Ground-state energy of a 6:2:1 mixture of point ions with Z = 1, 3 and 4 in 3 dimensions

Classical point ions of the species P, Q and R, with charges Z = 1, 3 and 4, fill space in the proportions 6:2:1. The pair energy is Z_i Z_j/r. A rigid background of charge density −1 neutralizes them, so a formula unit takes the volume 16. Bound E₀, the infimum of the energy per formula unit P₆Q₂R over all periodic arrangements, with any cell.

Bounds are rounded outwards (lower ones down, upper ones up). Gaps and other differences come from the printed bounds.

Spread each charge over a ball of radius a. That can only lower the repulsions, and the smeared system's field energy is nonnegative. Undoing the self-energy and the change in the background's attraction leaves −3Z²/(5a) − 2πZa²/5 per particle (Onsager, Lieb and Narnhofer). With one radius for all, the best volume is ΣZ²/ΣZ = 40/16, so a = 0.8419 and E₀ ≥ −42.76 (bounds use the unrounded a). It's better to let each cover just the background that it neutralizes, which gives −0.9Z²/a:
species | a | bound per particle | number
P | 0.62035 | −1.45080 | 6
Q | 0.89470 | −9.05332 | 2
R | 0.98475 | −14.62308 | 1
The sum is E₀ ≥ −41.435.

Neutral crystals can coexist as thick slabs, and their energies add. The table gives Ewald energies per particle. It has the pure crystals and the best compounds tried (overall or for this composition), whose free parameters are tuned within a range.
formula | structure type | if unmixed | change | value, at most
P | bcc | – | – | −1.44423075
Q | bcc | – | – | −9.01236306
R | bcc | – | – | −14.55693379
QR | CsCl | −11.78464843 | −0.00079 | −11.78543445
P₂R | AlB₂ (c/a = 1.06) | −5.81513176 | −0.014 | −5.82866310
QR₂ | MoSi₂ (c/a = 3.13) | −12.70874355 | −0.00019 | −12.70893299
Q₂R | MoSi₂ (c/a = 3.07) | −10.86055330 | −0.00028 | −10.86083703
P₅Q | CaCu₅ (c/a = 0.71) | −2.70558614 | −0.0021 | −2.70768232
P₅R | CaCu₅ (c/a = 0.72) | −3.62968126 | −0.0042 | −3.63390306
P₆Q₂R | K₂PtCl₆ | −4.58300493 | 0.071 | −4.51192585
P₁₃R | NaZn₁₃ | −2.38085240 | −0.0048 | −2.38563227
The lowest combination with the right composition is (6/5) Q + P₂R + (4/5) P₅Q, with E ≤ −41.2977. Here P₂R is P6/mmm with a = 1.870 and c/a = 1.059, R at (0, 0, 0), P at (1/3, 2/3, 1/2). Here P₅Q is P6/mmm with a = 2.356 and c/a = 0.706, Q at (0, 0, 0), P at (1/3, 2/3, 0) and (1/2, 0, 1/2). This state is 0.1373 above the better smearing bound. Overlaps account (from unrounded values) for 7.2% (P–P), 2.7% (P–Q), 4.3% (P–R), 11.7% (Q–Q) and 0.3% (R–R), and field energy for the rest.

More generally, replace each pair energy by a smooth h_ij(r) that is no larger. If the matrix of Fourier transforms ĥ_ij(k) is positive semidefinite, the sum of h over all pairs and self-pairs is a sum of squares over k, so keeping k = 0 alone gives E₀ ≥ [Σ n_i n_j ∫(h_ij − v_ij)/16 − Σ n_i h_ii(0)]/2, where n = 6, 2, 1 and v_ij is the true pair energy. A semidefinite program takes h_ij as a Gaussian-smoothed pair energy plus a polynomial in r² times a Gaussian, and interval arithmetic verifies it. Its dual is the relaxed optimum, a set of neighbour shells (uncertified, and counted only above 0.02 neighbours) that no crystal need have. The uniform balls aren't among these functions, which is why a low degree can do worse. The table has the nearest shell of the pairs with R. Gaps are relative to the size of the upper bound.
method | R around P | R around Q | R around R | lower bound | gap | seconds (per Gaussian width)
one radius | – | – | – | −42.76 | 3.5% | –
own radii | – | – | – | −41.435 | 0.33% | –
degree 3 | – | 3.49 at 1.78 | 10.1 at 1.88 | −41.577 | 0.68% | 0.6
degree 7 | 1.96 at 1.49 | 7.27 at 2.79 | 7.72 at 1.84 | −41.3965 | 0.24% | 0.96
degree 15 | 2.3 at 1.49 | 2.19 at 1.75 | 2.03 at 1.84 | −41.3749 | 0.19% | 1.6
degree 25 | 2.26 at 1.49 | 3.01 at 1.75 | 0.66 at 1.84 | −41.3743 | 0.19% | 2.9
So −41.3743 ≤ E₀ ≤ −41.2977. For comparison, Q has 8 Q around Q at 1.57; P₂R has 3 P around P at 1.08, 6 R around P at 1.47 and 6 R around R at 1.87; P₅Q has 4.8 P around P at 1.07, 1.2 Q around P at 1.36 and 2 Q around Q at 1.66.

Do the species mix? For one species with Z = 1 at density 1, the same method proves an energy ε of at least −1.448107 per particle. By scaling, a fully separated state, whatever its crystals, has E ≥ Σ n Z^(5/3) ε ≥ −41.3578, and the pure crystals above give E ≤ −41.2470. No trial state here is below −41.3578, so the bounds only show that mixing saves at most 0.1273 per formula unit.